Bazley's projection for a perturbed oscillator on the line

(a) A particle on the line has H = −d²/dx² + V with V = V₀ + P, V₀ = x²/4 and P = 2/(x⁴ + x² + 1) (ħ²/2m = 1). E₀ is its lowest energy. Bound E₀ from below using only matrix elements of 1/P.
(b) As in (a), with P = 12/(x⁴ + x² + 1).

Bounds are rounded outwards (lower ones down, upper ones up). Gaps and percentages come from the rounded numbers as printed.

(a) The ground state has no node, so work among even states. By symmetry all formulas are written for x > 0.

With V₀ alone the levels are eₙ = (1/2)(4n + 1), so E₀ ≥ 1/2. As P > 0, Cauchy–Schwarz gives P ≥ Σ|φᵢ⟩(M⁻¹)ᵢⱼ⟨φⱼ| over the first few eigenfunctions, with Mᵢⱼ = (φᵢ, φⱼ/P). This leaves all other levels unmoved. Here 1/P = x⁴/2 + x²/2 + 1/2. In units of ‖φ₀‖², integrals are averages over e^(−x²/2), with ⟨xⁿ⁺²⟩/⟨xⁿ⟩ = n + 1.

Start with φ₀ = e^(−x²/4):
  M₀₀ = ⟨1/2 + x²/2 + x⁴/2⟩ = 1/2 + 1/2 + 3/2 = 5/2
The lowest level moves to 1/2 + 2/5 = 9/10, which is under e₁ = 5/2 and so bounds E₀.

Add φ₁ = (1 − x²)e^(−x²/4), of energy 5/2 and squared norm 2:
  M₀₁ = ⟨1/2 − x⁶/2⟩ = 1/2 − 15/2 = −7
  M₁₁ = ⟨1/2 − x²/2 − x⁶/2 + x⁸/2⟩ = 1/2 − 1/2 − 15/2 + 105/2 = 45
On this span the operator is diag(e) + M⁻¹diag(‖φ‖²) = [[307/254, 28/127], [14/127, 655/254]]. Its characteristic equation 508E² − 1924E + 1571 = 0 has no root below 1.19, which is under e₂ = 9/2 and so bounds E₀.

Add φ₂ = (1 − 2x² + x⁴/3)e^(−x²/4), of energy 9/2 and squared norm 8/3:
  M₀₂ = ⟨1/2 − x²/2 − x⁴/3 − 5x⁶/6 + x⁸/6⟩ = 1/2 − 1/2 − 1 − 25/2 + 35/2 = 4
  M₁₂ = ⟨1/2 − x² + x⁴/6 − x⁶/2 + x⁸ − x¹⁰/6⟩ = 1/2 − 1 + 1/2 − 15/2 + 105 − 315/2 = −60
  M₂₂ = ⟨1/2 − 3x²/2 + 5x⁴/6 − x⁶/3 + 31x⁸/18 − 11x¹⁰/18 + x¹²/18⟩ = 1/2 − 3/2 + 5/2 − 5 + 1085/6 − 1155/2 + 1155/2 = 532/3
On this span the operator is diag(e) + M⁻¹diag(‖φ‖²) = [[20491/14702, 3004/7351, 960/7351], [1502/7351, 39319/14702, 488/7351], [360/7351, 366/7351, 66667/14702]]. Its characteristic equation 58808E³ − 505908E² + 1298570E − 970607 = 0 has no root below 1.33, which is under e₃ = 13/2 and so bounds E₀.

Upper bound. Take ψ = (1 + x² + x⁴)φ with φ = e^(−x²), where the prefactor cancels the denominator of P. Averaging over the normalized φ², ⟨xⁿ⁺²⟩/⟨xⁿ⟩ = (n + 1)/4, so ⟨x²⟩ = 1/4, ⟨x⁴⟩ = 3/16, ⟨x⁶⟩ = 15/64, ⟨x⁸⟩ = 105/256 and ⟨x¹⁰⟩ = 945/1024. Then
  norm = ⟨x⁸ + 2x⁶ + 3x⁴ + 2x² + 1⟩ = 105/256 + 15/32 + 9/16 + 1/2 + 1 = 753/256
  kinetic = ⟨4x¹⁰ − 8x⁸ + 4x⁶⟩ = 945/256 − 105/32 + 15/16 = 345/256
  potential = ⟨x¹⁰/4 + x⁸/2 + 3x⁶/4 + 5x⁴/2 + 9x²/4 + 2⟩ = 945/4096 + 105/512 + 45/256 + 15/32 + 9/16 + 2 = 14921/4096
and E₀ ≤ (345/256 + 14921/4096)/(753/256) = 20441/12048 < 1.697.

So 1.330 ≤ E₀ ≤ 1.697, a gap of 39% of the shift that P causes (0.932). Numerically (uncertified) E₀ ≈ 1.4319. On the same scale the lower bounds 0.500, 0.900, 1.190 and 1.330 miss it by 100%, 57%, 26% and 11%, and the upper by 28%.

(b) With V₀ alone the levels are eₙ = (1/2)(4n + 1), so E₀ ≥ 1/2. Here 1/P = x⁴/12 + x²/12 + 1/12.

Start with φ₀ = e^(−x²/4):
  M₀₀ = ⟨1/12 + x²/12 + x⁴/12⟩ = 1/12 + 1/12 + 1/4 = 5/12
The lowest level moves to 1/2 + 12/5 = 29/10, but e₁ = 5/2 stays put and caps the bound.

Add φ₁ = (1 − x²)e^(−x²/4), of energy 5/2 and squared norm 2:
  M₀₁ = ⟨1/12 − x⁶/12⟩ = 1/12 − 5/4 = −7/6
  M₁₁ = ⟨1/12 − x²/12 − x⁶/12 + x⁸/12⟩ = 1/12 − 1/12 − 5/4 + 35/4 = 15/2
On this span the operator is diag(e) + M⁻¹diag(‖φ‖²) = [[1207/254, 168/127], [84/127, 755/254]]. Its characteristic equation 508E² − 3924E + 6731 = 0 has no root below 2.57, which is under e₂ = 9/2 and so bounds E₀.

Add φ₂ = (1 − 2x² + x⁴/3)e^(−x²/4), of energy 9/2 and squared norm 8/3:
  M₀₂ = ⟨1/12 − x²/12 − x⁴/18 − 5x⁶/36 + x⁸/36⟩ = 1/12 − 1/12 − 1/6 − 25/12 + 35/12 = 2/3
  M₁₂ = ⟨1/12 − x²/6 + x⁴/36 − x⁶/12 + x⁸/6 − x¹⁰/36⟩ = 1/12 − 1/6 + 1/12 − 5/4 + 35/2 − 105/4 = −10
  M₂₂ = ⟨1/12 − x²/4 + 5x⁴/36 − x⁶/18 + 31x⁸/108 − 11x¹⁰/108 + x¹²/108⟩ = 1/12 − 1/4 + 5/12 − 5/6 + 1085/36 − 385/4 + 385/4 = 266/9
On this span the operator is diag(e) + M⁻¹diag(‖φ‖²) = [[86191/14702, 18024/7351, 5760/7351], [9012/7351, 52139/14702, 2928/7351], [2160/7351, 2196/7351, 69207/14702]]. Its characteristic equation 58808E³ − 830148E² + 3630010E − 4868067 = 0 has no root below 2.616, which is under e₃ = 13/2 and so bounds E₀.

Upper bound. Take ψ = (1 + x² + x⁴)φ with φ = e^(−x²/3), where the prefactor cancels the denominator of P. Averaging over the normalized φ², ⟨xⁿ⁺²⟩/⟨xⁿ⟩ = 3(n + 1)/4, so ⟨x²⟩ = 3/4, ⟨x⁴⟩ = 27/16, ⟨x⁶⟩ = 405/64, ⟨x⁸⟩ = 8505/256 and ⟨x¹⁰⟩ = 229635/1024. Then
  norm = ⟨x⁸ + 2x⁶ + 3x⁴ + 2x² + 1⟩ = 8505/256 + 405/32 + 81/16 + 3/2 + 1 = 13681/256
  kinetic = ⟨4x¹⁰/9 − 40x⁸/9 + 28x⁶/3 + 80x⁴/9 + 16x²/9⟩ = 25515/256 − 4725/32 + 945/16 + 15 + 4/3 = 21049/768
  potential = ⟨x¹⁰/4 + x⁸/2 + 3x⁶/4 + 25x⁴/2 + 49x²/4 + 12⟩ = 229635/4096 + 8505/512 + 1215/256 + 675/32 + 147/16 + 12 = 490299/4096
and E₀ ≤ (21049/768 + 490299/4096)/(13681/256) < 2.753.

So 2.616 ≤ E₀ ≤ 2.753, a gap of 6.2% of the shift that P causes (2.20). Numerically (uncertified) E₀ ≈ 2.6957. On the same scale the lower bounds 0.500, 2.500, 2.570 and 2.616 miss it by 100%, 8.9%, 5.7% and 3.6%, and the upper by 2.6%.